Do 3pσ and 4fσ cross in BBe⁸⁺?

An electron in ℝ³ has H = −½Δ − 5/r_A − 4/r_B in atomic units, with A and B fixed R apart. In ξ = (r_A+r_B)/R and η = (r_B−r_A)/R, the level 3pσ has axial angular momentum m = 0, one node in ξ and one node in η, and 4fσ has m = 0, no node in ξ and 3 nodes in η (the names are those of the united atom). Are their energies E(R) ever equal?

Bounds are rounded outwards (lower ones down, upper ones up). The column "apart by at least" and the percentage come from the printed bounds.

3pσ starts from charge 9's 3p as −9/2 − 8R². 2sσ and 3pσ never cross, so at large R they end at −25/8 (n = 2 on A) and −2 (n = 2 on B), 3pσ with parabolic numbers n₁ = 1, n₂ = 0. There it is about −2 − 5/R + 15/(4R²).
4fσ starts from charge 9's 4f as −81/32 − (9/56)R². 1sσ, 2pσ, 3dσ and 4fσ never cross, so at large R they end at −25/2 (n = 1 on A), −8 (n = 1 on B), −25/8 (n = 2 on A) and −2 (n = 2 on B), 4fσ with parabolic numbers n₁ = 0, n₂ = 1. There it is about −2 − 5/R − 15/(4R²).
These series put 3pσ lower at small R and 4fσ lower at large R.

With E = −2p²/R², 2r_Ar_B(H−E) is the sum of X = −∂(ξ²−1)∂ + p²(ξ²−1) − 9Rξ on ξ > 1 and Y = −∂(1−η²)∂ + p²(1−η²) − Rη on |η| < 1. 3pσ pairs X's second eigenvalue α with Y's second β, and 4fσ the lowest with the fourth. As α + β grows with p and vanishes at the level, a level is above a trial energy exactly when its α + β > 0 there. On Laguerre and Legendre series, X and Y are diagonal plus a sum of squares. Dropping the squares beyond a cut gives exact floors under α and β, and zeroing the coefficients beyond it gives ceilings.
At R = 2 and p = 2.7, 3pσ has α ≤ −6.7 and β ≤ 5.8, so α + β ≤ −0.9; 4fσ has α ≥ −15.6 and β ≥ 15.7, so α + β ≥ 0.1. So 3pσ < −2(2.7/2)² < 4fσ.
At R = 3 and p = 4, 3pσ has α ≥ −8.2 and β ≥ 9.4, so α + β ≥ 1.2; 4fσ has α ≤ −21.7 and β ≤ 20.7, so α + β ≤ −1. So 4fσ < −2(4/3)² < 3pσ.
Hence they cross between 2 and 3. At 3, cuts at N Laguerre and L Legendre terms give:
N | L | 4fσ | 3pσ | apart by at least | time
3 | 5 | [−4.60, −3.62] | [−3.40, −3.34] | 0.22 | 5 ms
3 | 7 | [−3.908, −3.824] | [−3.351, −3.348] | 0.473 | 7 ms

Bisecting [2, 3], with cuts that enclose each level to 1/30 of their difference before rounding:
R | 3pσ | 4fσ | lower | N, L (each the larger of the two levels')
2.5 | [−3.58, −3.56] | [−3.83, −3.81] | 4fσ | 3, 8
2.2 | [−3.738, −3.736] | [−3.709, −3.708] | 3pσ | 4, 8
2.4 | [−3.63, −3.62] | [−3.80, −3.79] | 4fσ | 3, 8
2.3 | [−3.679, −3.676] | [−3.757, −3.756] | 4fσ | 3, 8
2.25 | [−3.707, −3.706] | [−3.735, −3.733] | 4fσ | 4, 8
2.22 | [−3.7248, −3.7246] | [−3.7193, −3.7191] | 3pσ | 4, 9
2.24 | [−3.713, −3.712] | [−3.730, −3.729] | 4fσ | 4, 8
2.23 | [−3.7187, −3.7185] | [−3.7243, −3.7241] | 4fσ | 4, 9
2.225 | [−3.72158, −3.72157] | [−3.72170, −3.72169] | 4fσ | 4, 10
A crossing lies in [2.22, 2.225], a range of 0.23%. The product RE falls as R grows, by the virial theorem, so the energy there is between 2.225×(−3.7216)/2.22 ≥ −3.730 and 2.22×(−3.7246)/2.225 ≤ −3.716, using long cuts for 3pσ's floor at 2.225 and its ceiling at 2.22.

There, uncertified, 3pσ has kinetic energy 2.37, ⟨ξ⟩ = 1.53 and ⟨η⟩ = −0.73 in its eigenfunctions of X and Y, and 4fσ has 4.85, 1.26 and −0.06, so the slopes differ by 2.48/2.22 ≈ 1.1. Both have m = 0, yet the non-crossing rule fails, because α is a further conserved quantity: about −6.66 for 3pσ and −16.8 for 4fσ.

Since RE falls, on a stretch [x, y] the difference 3pσ − 4fσ is at least (y × 3pσ's floor at y − x × 4fσ's ceiling at x)/y:
on [5.42, 6], (5.42×3.08 − 6×2.75)/6 ≥ 0.0322;
on [4.75, 5.42], (4.75×3.27 − 5.42×2.82)/5.42 ≥ 0.0457;
on [3.98, 4.75], (3.98×3.54 − 4.75×2.92)/4.75 ≥ 0.0461;
on [3.25, 3.98], (3.25×3.78 − 3.98×3.07)/3.98 ≥ 0.0166;
on [3, 3.25], (3×3.83 − 3.25×3.27)/3.25 ≥ 0.265.
That excludes a crossing from 3 to 6.